Quantum bond vibrations in a C₁₆H₁₄ skeleton with one six-membered ring and one eight-membered ring

In a Su–Schrieffer–Heeger model without Coulomb terms, 16 π electrons in all, each of spin ½, move on 16 carbon atoms, bonded along 1–2–3–4–5–6–7–8–9–10–3, 7–11–12–13–14–15–16–11. The one-electron matrix h has −t on each of the 17 bonds, and each t is the coordinate of its own untruncated oscillator, with the potential (t − 1)²/κ and the quantum ω. In units of an unstrained bond's hopping, κ = 0.4 and ω = 0.1. Enclose the ground energy E, counted from the free oscillators' zero-point energy.

Bounds are rounded outwards (lower ones down, upper ones up), and both terms of a bond's energy are rounded so as to lower it. The tables' gaps come from the printed numbers.

At t = 1, det(x + h) = x²(x − 1)(x + 1)(x² − 2)(x¹⁰ − 14x⁸ + 71x⁶ − 158x⁴ + 148x² − 46). The occupied Hückel levels are −2.279, −2.037, −1.677, −1.414, −1.105, −1.000, −0.788, 0, which before rounding give −20.602. A Lewis structure that doubles 1–2, 3–10, 4–5, 6–7, 8–9, 11–16, 12–13, 14–15, at t = 1.4, gives E ≤ −8·2.4 = −19.2.

At any geometry the electrons' energy is at least −tr|X|, with X = h − μ, and tr|X| ≤ tr(A + XA⁻¹X)/2 for every matrix A > 0. That is quadratic in the t's, so H lies above a set of softened harmonic oscillators. For μ = 0 and a diagonal A, each atom adds −A/2. A bond gains −ct², with c the mean of 1/A on its two atoms, and its ground energy is −c/(1 − κc) + (ω/2)(√(1 − κc) − 1).
A = 1.9, as in McClelland's bound, gives E ≥ −16·0.95 − 17(0.6667 + 0.0056) = −26.6291. Better, take A = 1.4 on the one atom with one bond, 1.8 on the twelve atoms with two bonds and 2.2 on the three atoms with three bonds:
one bond of type 1–2: c = 40/63, 1 − κc = 47/63, energy −0.8511 − 0.0069
eight bonds of type 2–2: c = 5/9, 1 − κc = 7/9, energy −0.7143 − 0.006
seven bonds of type 2–3: c = 50/99, 1 − κc = 79/99, energy −0.633 − 0.0054
one bond of type 3–3: c = 5/11, 1 − κc = 9/11, energy −0.5556 − 0.0048
So E ≥ −(1·1.4 + 12·1.8 + 3·2.2)/2 − 1·0.858 − 8·0.7203 − 7·0.6384 − 1·0.5604 = −26.4496.

From above, relaxing the bonds to t = 1 + κp, with p the bond order, moves the levels to −2.80, −2.52, −2.08, −1.77, −1.41, −1.27, −1.03, −0.17, at an elastic cost of 2.770. From the unrounded levels, that determinant gives E ≤ −23.336, and mixing in states with one phonon and one electron–hole pair gives E ≤ −23.371 (30 ms). The unrounded levels' HOMO–LUMO gap goes from 0 to 0.343. The tables give upper minus lower bound relative to the upper bound's gain over Hückel, here 2.769. The choice A = |X|, with μ at the Fermi level, makes the inequality exact at one geometry. At the relaxed one its diagonal is 1.22, 1.70, 1.87, 1.48, 1.60, 1.51, 1.85, 1.49, 1.60, 1.51, 1.96, 1.63, 1.70, 1.66, 1.70, 1.63. The first two rows are worked above, and the last bound is a separate certificate with a full matrix A.
A | E ≥ | gap
a number | −26.6291 | 118%
by number of bonds | −26.4496 | 111%
|X| with every t ≈ 1.24 | no bound: A is singular | undefined
|X| at the relaxed geometry | no bound: the oscillators are unstable | undefined
optimized (10 ms) | −23.615 | 8.8%

The optimized A leaves frequencies of 0.27 to 0.90 times ω. Against the determinant it loses 0.279, 17% of that in the potential's minimum and 83% in zero-point energy, while the phonon admixture gains 0.035. Uncertified:
bonds | relaxed t | mean t in the lower bound
1–2 | 1.36 | 1.35
2–3 | 1.16 | 1.17
3–4, 7–8 | 1.32 | 1.22
3–10, 6–7 | 1.12 | 1.22
4–5, 8–9 | 1.15 | 1.25
5–6, 9–10 | 1.35 | 1.25
7–11 | 1.15 | 1.16
11–12, 11–16 | 1.24 | 1.24
12–13, 15–16 | 1.27 | 1.27
13–14, 14–15 | 1.26 | 1.26

one change | range of relaxed t | E ≥, relaxed A | E ≥, optimized A | E ≤ | gap
ω = 0.03 | as above | unstable | −23.442 | −23.347 | 3.5%
ω = 0.3 | as above | unstable | −24.016 | −23.432 | 21%
ω = 0.5 | as above | unstable | −24.352 | −23.483 | 30%
ω = 1 | as above | unstable | −25.086 | −23.583 | 50%
κ = 0.1 | 1.03 to 1.09 | unstable | −21.424 | −21.289 | 20%
κ = 0.2 | 1.06 to 1.18 | unstable | −22.164 | −21.980 | 13%
κ = 0.3 | 1.09 to 1.27 | unstable | −22.892 | −22.674 | 11%
κ = 1.2 | 1.30 to 2.13 | unstable | −29.430 | −29.055 | 4.4%
κ = 1.5 | 1.36 to 2.43 | unstable | −31.637 | −31.226 | 3.9%